Three lower bounds compared for a well between two plateaus

(a) A particle on the line has H = −d²/dx² + V with V = 36 tanh⁴x + 2 tanh²x − (1/2) tanh x (ħ²/2m = 1). E₀ is its lowest energy. Bound E₀ by a solvable potential, by a factorization and by Temple's inequality.
(b) As in (a), with V = 36 tanh⁴x + 9 tanh²x − (1/2) tanh x.

Bounds are rounded outwards (lower ones down, upper ones up), and energy variances are rounded up. Gaps, percentages and ratios of misses come from the rounded numbers as printed.

(a) Put t = tanh x ∈ (−1, 1), so that t′ = 1 − t² and V = 36t⁴ + 2t² − t/2, which tends to 77/2 on the left and 75/2 on the right.

The Rosen–Morse potential V₀ = 12t² − 3t/4 has levels eₙ = 12 − (3 − n)² − (9/64)/(3 − n)² while 3 − n > √6/4, and a continuum from 45/4. Since
  V − V₀ + 5/6 = 36t⁴ − 10t² + t/4 + 5/6 = 36(t² − 3/20)² + (4/5)(t + 5/32)² + 73/19200 ≥ 0
min–max gives E₀ ≥ 191/64 − 5/6 = 413/192.

For real W(x), integrating ‖ψ′ + Wψ‖² by parts gives H = A†A + U, with A = d/dx + W and U = V + W′ − W². As A†A ≥ 0, E₀ ≥ inf U, and a number lies under U if the difference can be written with no negative term. With W = kt³ + bt + a, U = −k²t⁶ + (−2bk − 3k + 36)t⁴ − 2akt³ + (−b² − b + 3k + 2)t² − (2ab + 1/2)t + b − a², and inf U is largest near a = −0.0746, b = 3.05 and k = 2.83. For W = 45t³/16 + 49t/16 − 11/160,
  W′ = −135t⁴/16 + 43t²/8 + 49/16 and W² = 2025t⁶/256 + 2205t⁴/128 − 99t³/256 + 2401t²/256 − 539t/1280 + 121/25600
  U = −2025t⁶/256 + 1323t⁴/128 + 99t³/256 − 513t²/256 − 101t/1280 + 78279/25600
  U − 117/40 = (t − 1/3)²[(t + 1/3)²[(2025/256)(t + 1)(1 − t) + 1827/17408] + (9801/17408)(t + 67/99)²] + (1/16)(t + 1/15)² + 1127/230400 ≥ 0
so E₀ ≥ 117/40 = 2.925.

Let E₁ be the bottom of the rest of the spectrum. The Rosen–Morse potential V₀ = 20t² has levels eₙ = 20 − (4 − n)² while 4 − n > 0, and a continuum from 20. Since
  V − V₀ + 11/4 = 36t⁴ − 18t² − t/2 + 11/4 = 36(t² − 1/4)² + (1/2)(1 − t) ≥ 0
min–max gives E₁ ≥ 11 − 11/4 = 33/4. If E₁ ≥ ρ, then (H − E₀)(H − ρ) ≥ 0, so a state of mean energy η < ρ and variance σ² gives Temple's bounds η − σ²/(ρ − η) ≤ E₀ ≤ η.

For ψ = φ = sech⁴x, (H − 4)ψ = (36t⁴ − 18t² − t/2)φ. Averaging over the normalized φ², (n + 8)⟨tⁿ⁺¹⟩ = n⟨tⁿ⁻¹⟩, so ⟨t⟩ = 0, ⟨t²⟩ = 1/9, ⟨t³⟩ = 0, ⟨t⁴⟩ = 1/33, ⟨t⁵⟩ = 0, ⟨t⁶⟩ = 5/429 and ⟨t⁸⟩ = 7/1287. Then
  (ψ, (H − 4)ψ) = ⟨36t⁴ − 18t² − t/2⟩ = 12/11 − 2 = −10/11
  ‖(H − 4)ψ‖² = ⟨1296t⁸ − 1296t⁶ − 36t⁵ + 324t⁴ + 18t³ + t²/4⟩ = 1008/143 − 2160/143 + 108/11 + 1/36 = 9215/5148
so η = 4 − 10/11 = 34/11 and σ² = 9215/5148 − (10/11)² < 0.964. Thus E₀ ≥ 34/11 − 0.964/(33/4 − 34/11) > 2.904.

So 2.925 ≤ E₀ ≤ 3.091, a gap of 5.4% of the zero-point energy (3.08). Numerically (uncertified) E₀ ≈ 3.0556. On the same scale the lower bounds 2.151, 2.925 and 2.904 miss it by 29%, 4.2% and 4.9%, and the upper by 1.1%. Here the factorization comes 0.1516/0.1306 ≈ 1.2 times closer than Temple's inequality.

(b) Put t = tanh x ∈ (−1, 1), so that t′ = 1 − t² and V = 36t⁴ + 9t² − t/2, which tends to 91/2 on the left and 89/2 on the right.

The Rosen–Morse potential V₀ = 63t²/4 − 7t/20 has levels eₙ = 63/4 − (7/2 − n)² − (49/1600)/(7/2 − n)² while 7/2 − n > √70/20, and a continuum from 77/5. Since
  V − V₀ + 3/8 = 36t⁴ − 27t²/4 − 3t/20 + 3/8 = 36(t² − 1/10)² + (9/20)(t − 1/6)² + 1/400 ≥ 0
min–max gives E₀ ≥ 1399/400 − 3/8 = 1249/400.

With W = bt³ + at, U = −b²t⁶ + (−2ab − 3b + 36)t⁴ + (−a² − a + 3b + 9)t² − t/2 + a, and inf U is largest near a = 3.71 and b = 2.68. For W = 8t³/3 + 11t/3,
  W′ = −8t⁴ + 13t²/3 + 11/3 and W² = 64t⁶/9 + 176t⁴/9 + 121t²/9
  U = −64t⁶/9 + 76t⁴/9 − t²/9 − t/2 + 11/3
  U − 57/16 = −64t⁶/9 + 76t⁴/9 − t²/9 − t/2 + 5/48 = (t − 1/4)²[(t + 1/4)²[(64/9)(t + 1)(1 − t) + 4/9] + 37/72] + (25/72)(t − 7/20)² ≥ 0
so E₀ ≥ 57/16 > 3.562.

The Rosen–Morse potential V₀ = 30t² has levels eₙ = 30 − (5 − n)² while 5 − n > 0, and a continuum from 30. Since
  V − V₀ + 27/8 = 36t⁴ − 21t² − t/2 + 27/8 = 36(t² − 3/10)² + (3/5)(t − 5/12)² + 37/1200 ≥ 0
min–max gives E₁ ≥ 14 − 27/8 = 85/8.

For ψ = φ = (sech x)^(9/2), (H − 9/2)ψ = (36t⁴ − 63t²/4 − t/2)φ. Averaging over the normalized φ², (n + 9)⟨tⁿ⁺¹⟩ = n⟨tⁿ⁻¹⟩, so ⟨t⟩ = 0, ⟨t²⟩ = 1/10, ⟨t³⟩ = 0, ⟨t⁴⟩ = 1/40, ⟨t⁵⟩ = 0, ⟨t⁶⟩ = 1/112 and ⟨t⁸⟩ = 1/256. Then
  (ψ, (H − 9/2)ψ) = ⟨36t⁴ − 63t²/4 − t/2⟩ = 9/10 − 63/40 = −27/40
  ‖(H − 9/2)ψ‖² = ⟨1296t⁸ − 1134t⁶ − 36t⁵ + 3969t⁴/16 + 63t³/4 + t²/4⟩ = 81/16 − 81/8 + 3969/640 + 1/40 = 149/128
so η = 9/2 − 27/40 = 153/40 and σ² = 149/128 − (27/40)² = 2267/3200. Thus E₀ ≥ 153/40 − (2267/3200)/(85/8 − 153/40) = 16193/4352 > 3.720.

So 3.720 ≤ E₀ ≤ 3.825, a gap of 2.8% of the zero-point energy (3.81). Numerically (uncertified) E₀ ≈ 3.8014. On the same scale the lower bounds 3.122, 3.562 and 3.720 miss it by 18%, 6.3% and 2.1%, and the upper by 0.62%. Here Temple's inequality comes 0.2394/0.0814 ≈ 2.9 times closer than the factorization.